Two qubits with Heisenberg exchange, and one mode with rotating-wave coupling

With Pauli matrices X, Y, Z and an untruncated oscillator a, in units of a's quantum,
H = 0.5(Z₁ + Z₂) − 0.25(X₁X₂ + Y₁Y₂ + Z₁Z₂) + a†a + [(0.8X₁ − 0.8iY₁)a† + h.c.].
Bound the ground energy E from below, by sums of squares and by constraints on the ground state's moments.

Bounds are rounded outwards (lower ones down, upper ones up). Gaps and percentages come from the printed numbers.

H is real and commutes with Z₁Z₂(−1)^(a†a). A Ritz state with up to 2 quanta gives E ≤ −1.67558487, which is S ≈ 0.426 below the uncoupled level at −1.250. Dropping the square A†A with A = 0.8X₁ − 0.8iY₁ + a leaves −1.28 − 0.78Z₁ + 0.5Z₂ − 0.25(X₁X₂ + Y₁Y₂ + Z₁Z₂), so E ≥ −2.4042, a gap of 1.7 S.

Any other squares A†A may be dropped too, if what remains acts on the qubits alone. Letting A combine a, a† and qubit operators of the same symmetry gives −1.9751, closing 59% of that gap. Further terms in A, the best pair first, with the runners-up in brackets:
Z₁a and Z₁a†: −1.67558488, 99.999999% closed (in their place, the pair with Z₁Z₂a would reach about −1.75106092 and that with X₁X₂a −1.94057925).

Pruned and rounded, such a certificate is H = R + Σ Qᵢⱼvᵢ†vⱼ, with Q positive semidefinite and given by its lower triangle:
v = (X₁, iY₁, a, a†, Z₁a, Z₁a†),
Q = [0.419; −0.197, 0.419; 0.277, −0.277, 0.363; 0.123, 0.123, 0, 0.137; −0.277, 0.277, −0.137, 0, 0.363; 0.123, 0.123, 0, 0.137, 0, 0.137].
Expanding reproduces H's terms with oscillators, here up to adjoints:
X₁a: 0.277 + 0.123 + 0.277 + 0.123 = 0.8
iY₁a: 0.277 + 0.123 + 0.277 + 0.123 = 0.8
a†a: 0.363 + 0.137 + 0.363 + 0.137 = 1
Z₁a†a: −2·0.137 + 2·0.137 = 0
What remains is R = −1.112 − 0.168Z₁ + 0.5Z₂ − 0.25(X₁X₂ + Y₁Y₂ + Z₁Z₂), whose lowest eigenvalue gives E ≥ −1.697. This short version closes 97% of the first gap.

Allowing every A that is linear in the oscillator is the same as minimizing ⟨H⟩ over moments of degree 2 with all ⟨A†A⟩ ≥ 0, and gives −1.67558488. An eigenstate also has ⟨[H, O]⟩ = 0.
A ground state has ⟨O†[H, O]⟩ ≥ 0 as well, since O cannot lower its energy. One case limits the fourth moment:
O = a²: ⟨1.6X₁a†²a − 1.6iY₁a†²a + 2a†²a²⟩ ≤ 0.

With O running over the products whose commutator fits the degree, and ⟨Oᵢ†[H, Oⱼ]⟩ a positive matrix, these constraints leave the bound at −1.67558488, a gap of 2.3e-8 S, both at degree 2 (27 moments, 30 ms) and at degree 4 (65 moments, 70 ms). The solver's residuals are bounded with the ground state's ‖aᵏψ‖ ≤ 1.6ᵏ, which follows from taking those powers for O. Maximizing ⟨H⟩ under all the constraints gives E ≤ −1.6755848 with no trial state.

With ⟨H⟩ held below the Ritz bound, the squares and commutators of degree 4, with the limits on fourth moments, enclose these moments of the equal mixture of ground states:
moment | optimum with squares of degree 2 (uncertified) | proved
⟨Z₁⟩ | −0.141 | [−0.1406, −0.1405]
⟨Z₂⟩ | −0.942 | [−0.9421, −0.9420]
⟨X₁X₂⟩ | 0.223 | [0.2231, 0.2232]
⟨Y₁Y₂⟩ | 0.223 | [0.2231, 0.2232]
⟨Z₁Z₂⟩ | 0.083 | [0.0826, 0.0827]
⟨X₁a⟩ | −0.482 | [−0.4823, −0.4822]
⟨iY₁a⟩ | −0.482 | [−0.4823, −0.4822]
⟨a²⟩ | within 1e-4 of 0 | [−0.0001, 0.0001]
⟨a†a⟩ | 0.541 | [0.5413, 0.5414]